Ising model on the maple-leaf lattice, with J₁, J₁′, J₁″, J₂, J₂′ and J₂″

The infinite maple-leaf lattice consists of the integer points (x, y) with x + 3y not divisible by 7, with metric R² = x² + xy + y². Each site has a spin σ = ±1, and H = Σ J σᵢσⱼ, counting each pair once, with couplings labelled by symmetry class.

class | R² | example | pairs per site
1 | 1 | (1,0) to (2,0) | 1
1′ | 1 | (1,0) to (0,1) | 1
1″ | 1 | (0,1) to (1,1) | 1/2
2 | 3 | (−1,0) to (0,1) | 1
2′ | 3 | (2,0) to (0,1) | 1
2″ | 3 | (1,0) to (0,2) | 1/2

Bound the ground-state energy per site, E₀, for (J₁, J₁′, J₁″, J₂, J₂′, J₂″) = (10, −5, 11, −6, 1, −6), (3, 1, 2, 1, 3, 3), (20, 7, 21, 20, 9, −19), (4, 4, 2, 1, 2, −1) and (4, 1, 4, 1, −1, −1).

With spatial averages C = ⟨σᵢσⱼ⟩, the energy per site is E = J₁C₁ + J₁′C₁′ + (1/2)J₁″C₁″ + J₂C₂ + J₂′C₂′ + (1/2)J₂″C₂″. An inequality that holds in every state of a small cluster can be averaged over all the cluster's symmetry images. That makes it a linear constraint on these moments in any configuration, periodic or not. Below, a, b, c, … are the values on a cluster's sites, in order, and brackets give the classes of their pairs. Each step adds a constraint that the last optimum violates, and minimizes E again. The steps were picked from a wider search, with the final certificate known.

For (10, −5, 11, −6, 1, −6), E = 10C₁ − 5C₁′ + (11/2)C₁″ − 6C₂ + C₂′ − 3C₂″. Term by term, E ≥ −61/2 at the moments (C₁, C₁′, C₁″, C₂, C₂′, C₂″) = (−1, 1, −1, 1, −1, 1).
On the equilateral triangle a (1,0), b (2,1), c (0,2) [bc in class 2; ab in 2′; ac in 2″], ⟨(a+b−c)²⟩ = 3 − 2C₂ + 2C₂′ − 2C₂″ ≥ 1, as the sum is odd, so L₁ = 1 − C₂ + C₂′ − C₂″ ≥ 0. It was −2 at the last optimum; now linear programming gives E ≥ −57/2 at (−1, 1, −1, 1, 1, 1).
On the triangle a (1,0), b (2,0), c (0,1) [ab in 1; ac in 1′; bc in 2′], (a+b−c)² ≥ 1 gives L₂ = 1 + C₁ − C₁′ − C₂′ ≥ 0. It was −2; now E ≥ −49/2 at (−1, 1, −1, 1, −1, −1).
On (2,0), (0,1), (1,1) [ac in 1; bc in 1″; ab in 2′], (a+b+c)² ≥ 1 gives L₃ = 1 + C₁ + C₁″ + C₂′ ≥ 0. It was −2; now E ≥ −37/2 at (−1, −1, −1, 1, 1, 1).
On (1,0), (0,1), (1,1) [ac in 1; ab in 1′; bc in 1″], (a+b+c)² ≥ 1 gives L₄ = 1 + C₁ + C₁′ + C₁″ ≥ 0. It was −2; now E ≥ −103/6 at (−1/3, 1/3, −1, 1, 1/3, 1/3).
The certificate is E + 103/6 = 3L₁ + (17/3)L₂ + (11/3)L₃ + (2/3)L₄ + (7/6)(1 + C₁″) + 3(1 − C₂), in which no term is negative. From above, a search of periodic cells suggests σ = −1 only where x − 4y ≡ 1, 2, 4, 5, 8, 11, 16, 17, 20 mod 21 (18-site cell). Per cell 12 of 18, 6 of 18, 9 of 9, 0 of 18, 6 of 18 and 3 of 9 pairs are antiparallel, which matches the optimum, so E₀ = −103/6.
Relative to the ordering energy (a uniformly random configuration’s energy minus this one’s), 103/6, the gap went 78%, 66%, 43%, 7.8%, 0, and dropping one constraint reopens it to 14% (L₁), 66% (L₂), 43% (L₃) or 7.8% (L₄). For general couplings the multipliers are −J₂″/2 on L₁, (2J₁ − 2J₁′ − 2J₂′ − J₂″)/6 on L₂, (J₁ − J₁′ + 2J₂′ + J₂″)/3 on L₃, (2J₁ + 4J₁′ − 2J₂′ − J₂″)/6 on L₄, (3J₁″ − 4J₁ − 2J₁′ − 2J₂′ − J₂″)/6 on (1 + C₁″) and (J₂″ − 2J₂)/2 on (1 − C₂). Varying J₂″ alone, the proof holds for −12 ≤ J₂″ ≤ −2.

For (3, 1, 2, 1, 3, 3), E = 3C₁ + C₁′ + C₁″ + C₂ + 3C₂′ + (3/2)C₂″. With L₁ to L₄, E ≥ −17/2 at (−1, −1, 1, −1, −1, −1).
On the sites of L₁, (a+b+c)² ≥ 1 gives L₅ = 1 + C₂ + C₂′ + C₂″ ≥ 0. It was −2; now E ≥ −13/2 at (−1, −1, 1, 1, −1, −1).
On the sites of L₂, (a+b+c)² ≥ 1 gives L₆ = 1 + C₁ + C₁′ + C₂′ ≥ 0. It was −2; now E ≥ −9/2 at (−1, 0, 0, 0, 0, −1).
On (1,0), (2,0), (1,1) [all pairs in class 1], (a+b+c)² ≥ 1 gives L₇ = 1 + 3C₁ ≥ 0. It was −2; now E ≥ −23/6 at (−1/3, −1/3, −1/3, 1/3, −1/3, −1).
The certificate is E + 23/6 = L₃ + L₅ + L₆ + (1/3)L₇ + (1/2)(1 + C₂″). Take σ = −1 only where x − 4y ≡ 1, 3, 4, 5, 6, 12, 16, 17, 20 mod 21 (18-site cell). Per cell 12 of 18, 6 of 18, 3 of 9, 0 of 18, 18 of 18 and 9 of 9 pairs are antiparallel, and the moments are (−1/3, 1/3, 1/3, 1, −1, −1), so E₀ = −23/6.
Relative to the ordering energy, 23/6, the gap went 122%, 70%, 17%, 0, and dropping one constraint reopens it to 35% (L₃), 52% (L₅), 35% (L₆) or 17% (L₇). The simpler choice of σ = −1 only where y ≡ 0 mod 2 (12-site cell) has moments (−1/3, −1/3, −1/3, −1/3, −1/3, −1/3), so the certificate's nonzero term is 1 + C₂″ = 2/3, and it lies (1/2)·(2/3) = 1/3 above the lower bound.

For (20, 7, 21, 20, 9, −19), E = 20C₁ + 7C₁′ + (21/2)C₁″ + 20C₂ + 9C₂′ − (19/2)C₂″. With L₁ to L₇, E ≥ −45 at (−1/3, −1/3, −1/3, −1, −1/3, 1).
On (1,−1), (−1,0), (0,1) [all pairs in class 2], (a+b+c)² ≥ 1 gives L₈ = 1 + 3C₂ ≥ 0. It was −2; now E ≥ −95/3 at (−1/3, −1/3, −1/3, −1/3, −1/3, 1).
On (1,0), (2,0), (0,2) [ab in 1; ac in 2″; bc in a further class 3, with R² = 4], (a+b−c)² ≥ 1 gives 1 + C₁ − C₂″ − C₃ ≥ 0. On (0,1), (2,1), (1,3) [bc in 2; ab in a further class 3′, with R² = 4; ac in a further class 4′, with R² = 7], (b+c−a)² ≥ 1 gives 1 + C₂ − C₃′ − C₄′ ≥ 0. On a (1,0), b (2,0), c (0,1), d (1,1), e (2,1) [ab, ad, bd in 1; ac, de in 1′; be, cd in 1″; ae, bc in 2′; ce in 3′], ⟨(a+b+c+d+e)²⟩ = 5 + 6C₁ + 4C₁′ + 4C₁″ + 4C₂′ + 2C₃′ ≥ 1, so 2 + 3C₁ + 2C₁′ + 2C₁″ + 2C₂′ + C₃′ ≥ 0. On a (2,0), b (0,1), c (1,1), d (0,2), e (0,3) [ac, bd in 1; cd, de in 1′; bc in 1″; ce in 2; ab in 2′; ad, be in 3; ae in 4′], ⟨(a+b+c+d+e)²⟩ = 5 + 4C₁ + 4C₁′ + 2C₁″ + 2C₂ + 2C₂′ + 4C₃ + 2C₄′ ≥ 1, so 2 + 2C₁ + 2C₁′ + C₁″ + C₂ + C₂′ + 2C₃ + C₄′ ≥ 0. Adding these four with weights 2, 1, 1 and 1 cancels C₃, C₃′ and C₄′ and leaves L₉ = 7 + 7C₁ + 4C₁′ + 3C₁″ + 2C₂ + 3C₂′ − 2C₂″ ≥ 0. It was −4/3; now E ≥ −179/6 at (−1/3, 0, −2/3, −1/3, 0, 1).
On (1,0), (0,1), (0,2) [bc in 1; ab in 1′; ac in 2″], (b+c−a)² ≥ 1 gives L₁₀ = 1 + C₁ − C₁′ − C₂″ ≥ 0. It was −1/3; now E ≥ −175/6 at (−1/6, −1/6, −2/3, −1/3, −1/6, 1).
On the sites of L₁, (b+c−a)² ≥ 1 gives L₁₁ = 1 + C₂ − C₂′ − C₂″ ≥ 0. It was −1/6; now E ≥ −347/12 at (−1/6, −1/6, −1/2, −1/3, −1/3, 1).
The certificate is E + 347/12 = (69/16)L₃ + (115/24)L₈ + (33/16)L₉ + (5/4)L₁₀ + (3/2)L₁₁ + (21/8)(1 − C₂″). Take σ = −1 only where 8x + 3y ≡ 1, 2, 5, 6, 8, 9, 16, 18, 20, 22, 25, 26, 31, 32, 37, 38, 41, 43, 45, 47, 54, 55 mod 56 (48-site cell). Per cell 28 of 48, 28 of 48, 18 of 24, 32 of 48, 32 of 48 and 0 of 24 pairs are antiparallel, which matches the optimum, so E₀ = −347/12.
Relative to the ordering energy, 347/12, the gap went 56%, 9.5%, 3.2%, 0.86%, 0, and dropping one constraint reopens it to 5.4% (L₃), 33% (L₈), 9.5% (L₉), 1.4% (L₁₀) or 0.86% (L₁₁). As C₁ = −1/6 − (3/8)L₃ − (1/12)L₈ + (1/8)L₉ + (1/2)L₁₀ − (3/4)(1 − C₂″), any configuration within ε of E₀ has −1/6 − (2/7)ε ≤ C₁ ≤ −1/6 + (2/5)ε.

For (4, 4, 2, 1, 2, −1), E = 4C₁ + 4C₁′ + C₁″ + C₂ + 2C₂′ − (1/2)C₂″. With L₁ to L₁₁, E ≥ −29/6 at (−1/3, −1, 1/3, −1/3, 1/3, 1/3).
On (1,0), (−1,1), (0,1) [ac, bc in 1′; ab in 2], (a+b+c)² ≥ 1 gives L₁₂ = 1 + 2C₁′ + C₂ ≥ 0. It was −4/3; now E ≥ −17/4 at (−1/3, −1/2, −1/6, 0, −1/6, 5/6).
The certificate is E + 17/4 = (1/8)L₁ + (7/16)L₄ + (21/16)L₆ + (5/16)L₇ + (3/16)L₉ + (3/4)L₁₂. Take σ = −1 only where 8x + 3y ≡ 1, 2, 4, 6, 8, 10, 11, 17, 18, 20, 22, 24, 26, 27, 31, 33, 37, 40, 41, 43, 44, 47, 51, 53 mod 56 (48-site cell). Per cell 32 of 48, 36 of 48, 14 of 24, 24 of 48, 28 of 48 and 2 of 24 pairs are antiparallel, which matches the optimum, so E₀ = −17/4.
Relative to the ordering energy, 17/4, the gap went 14%, 0, and dropping one constraint reopens it to 0.65% (L₁), 14% (L₄), 29% (L₆), 12% (L₇), 5.9% (L₉) or 14% (L₁₂). For general couplings the multipliers are (2J₁′ − J₁″ − 4J₂ − 2J₂′ − 3J₂″)/8 on L₁, (6J₁′ + 5J₁″ − 12J₂ − 6J₂′ + 3J₂″)/16 on L₄, (2J₁′ − J₁″ − 4J₂ + 14J₂′ + 9J₂″)/16 on L₆, (16J₁ + 6J₁′ − 11J₁″ − 12J₂ − 22J₂′ − 5J₂″)/48 on L₇, (J₁″ + 4J₂ + 2J₂′ − 2J₁′ − J₂″)/16 on L₉ and (2J₁′ − J₁″ − 2J₂′ − J₂″)/4 on L₁₂. Varying J₂″ alone, the proof holds for −10/3 ≤ J₂″ ≤ −2/3. Below −10/3 the structure is beaten by σ = +1 only where 2x − y ≡ 1, 2, 6, 8, 12, 13, 16, 19 mod 21 (18-site cell), with moments (−1/3, −1/3, 1/9, −1/3, −1/3, 1). Above −2/3 it is beaten by σ = −1 only where 4x + 5y ≡ 1, 2, 4, 9, 10, 11, 12, 17, 19, 20, 22, 27 mod 28 (24-site cell), with moments (−1/3, −1/3, −1/3, −1/3, −1/3, 1/3).

For (4, 1, 4, 1, −1, −1), E = 4C₁ + C₁′ + 2C₁″ + C₂ − C₂′ − (1/2)C₂″. With L₁ to L₁₂, E ≥ −23/6 at (−1/3, 1/3, −1, −1/3, 1/3, 1/3).
On a cluster of 10 sites, optimized weights (not listed), checked on all 2¹⁰ states, give L₁₃ = 19 + 5C₁ − 11C₁′ + 5C₁″ + 14C₂ − 12C₂′ − 8C₂″ ≥ 0. It was −8/3; now E ≥ −67/18 at (−1/3, 1/9, −7/9, −1/3, 5/9, 1/9).
The certificate is E + 67/18 = (1/3)L₂ + (43/24)L₄ + (5/9)L₇ + (1/12)L₈ + (1/6)L₁₁ + (1/24)L₁₃. Take σ = −1 only where 2x − y ≡ 1, 2, 3, 6, 8, 11, 12, 13, 16, 18, 20, 25, 26, 30, 31, 36, 38, 40 mod 42 (36-site cell). Per cell 24 of 36, 16 of 36, 16 of 18, 24 of 36, 8 of 36 and 8 of 18 pairs are antiparallel, which matches the optimum, so E₀ = −67/18.
Relative to the ordering energy, 67/18, the gap went 3.0%, 0, and dropping one constraint reopens it to 3.0% (L₂), 30% (L₄), 18% (L₇), 3.0% (L₈), 3.0% (L₁₁) or 3.0% (L₁₃). As C₂″ = 1/9 + (4/3)L₂ + (5/12)L₄ − (4/9)L₇ + (1/2)L₈ − (1/3)L₁₁ − (1/12)L₁₃, any configuration within ε of E₀ has 1/9 − 2ε ≤ C₂″ ≤ 1/9 + 6ε.

The searches whose results were kept took 0.4 s.